Stretching zero-point energy of nitryl chloride

Consider the 3 bonds of nitryl chloride (SMILES O=[N+]([O-])Cl), leaving out all other motion: 1 is N–Cl (1.892 Å, a = 1.38 Å⁻¹); 2 and 3 are N–O (1.185 Å, a = 2.61 Å⁻¹). With Δrᵢ a bond's extension and aᵢ its Morse parameter, let xᵢ = aᵢΔrᵢ ∈ ℝ, pᵢ = −i∂/∂xᵢ and yᵢ = 1 − exp(−xᵢ). Wilson's kinetic matrix and B3LYP/def2-TZVPP force constants, rounded and without couplings under 0.4%, give symmetric matrices g and f. In cm⁻¹, H = p·gp + y·fy, with

p·gp = 3.21p₁² + 15.4(p₂² + p₃²) − 3.5(p₁p₂ + p₁p₃) − 11p₂p₃,
y·fy = 22100y₁² + 44400(y₂² + y₃²) + 10000(y₁y₂ + y₁y₃) + 13000y₂y₃.

Bound its lowest eigenvalue E. All claims are about this model, not about experiment.

Bounds, including any figure marked "at least", are rounded outwards (lower ones down, upper ones up); within lower bounds, ε and d·η/2 are rounded up, and the bonds' energies down, while the full N is shrunk slightly. The percentages below come from the printed numbers.

Uncoupled, each bond would be a Morse oscillator with energy √(gᵢᵢfᵢᵢ) − gᵢᵢ/4, in all 265.545 + 2·823.048 = 1911.641. Since |2gᵢⱼpᵢpⱼ| ≤ ε(gᵢᵢpᵢ² + gⱼⱼpⱼ²) for ε = |gᵢⱼ|/√(gᵢᵢgⱼⱼ), and likewise for f, paying for the cross terms leaves the shares (0.502, 0.393, 0.393) of the gᵢᵢ and (0.68, 0.693, 0.693) of the fᵢᵢ. So E ≥ 155.21 + 2·430.02 = 1015.25, and with one quantum in bond 1 the next level is at least 1323.26.

Completing a square with any vector field F(x) gives p·gp ≥ div F − F·g⁻¹F. Take F = N(y − η) for a matrix N with diagonal d, so that div F = Σdᵢ(1 − yᵢ), and put η = f⁻¹d/2. What remains is a quadratic form, and

E ≥ tr N − d·η/2 whenever f − Nᵀg⁻¹N ⪰ 0.

For N = diag(185.2, 625.7, 625.7) that matrix has the pivots 8860, 9590, 17.9, and E ≥ 1436.6 − 3.90. The choice N = √(gf) makes the matrix vanish. Its trace is half the sum of the harmonic frequencies 478.0, 1389.6, 1780.0, which before their rounding is at least 1823.79. It has d = (235.06, 794.37, 794.37) and η = (0.00187, 0.00762, 0.00762), whose unrounded values give d·η/2 ≤ 6.28. A rounded version that passes the test exactly is N = [235.06, −78.2, −78.2; 11.59, 794.36, −95.64; 11.59, −95.64, 794.36], which gives 1817.50.

From above, take the product of exp(−bᵢ(1 − mᵢ)xᵢ + bᵢyᵢ), with b = (82.97, 53.69, 53.69) and means ⟨y⟩ = m = (0.00246, 0.00788, 0.00788). Its energy is 953.15 (kinetic) + 953.31 (variances) + 6.84 (m·fm). Ritz's method multiplies it by polynomials in y. Each distance below is to the best opposite bound, 1817.51 or 1817.84, relative to the anharmonic correction 6.28.

method | bound | distance | time
N diagonal | ≥ 1432.70 | 6130% | 30 ms
N full (9 entries) | ≥ 1817.51 | 5.3% | 4 ms
degree 0 (1 function) | ≤ 1913.3 | 1530% | 20 ms
degree 2 (10 functions) | ≤ 1825.9 | 134% | 20 ms
degree 4 (35 functions) | ≤ 1818.7 | 19% | 20 ms
degree 6 (84 functions) | ≤ 1817.93 | 6.7% | 30 ms
degree 8 (165 functions) | ≤ 1817.85 | 5.4% | 30 ms
degree 12 (455 functions) | ≤ 1817.84 | 5.3% | 40 ms

Temple's inequality cannot start, since 1323.26 is 495 below the trial energy. So 1817.51 ≤ E ≤ 1817.84 for nitryl chloride, and the uncoupled value is too high by at least 93.

Forcing some entries of N to zero, and maximizing its trace again, shows what the 2 kinds of pair with the largest |NᵢⱼNⱼᵢ| are worth; the loss is the fall in the lower bound. Couplings are relative to the geometric mean of the diagonal, and the correlation of the y's is the Ritz state's.

pairs | bonds | in g | in f | correlation | loss
(2,3) | N–O, N–O | −0.357 | 0.146 | −0.243 | 190
(1,2) (1,3) | N–Cl, N–O | −0.249 | 0.160 | −0.180 | 120

Gaps and ratios use the printed bounds unless stated. Intermediate decimals and uncertified values are each rounded from full precision. The final lower bound is that of the full N, kept to eight decimals. The rounded N that is printed proves less.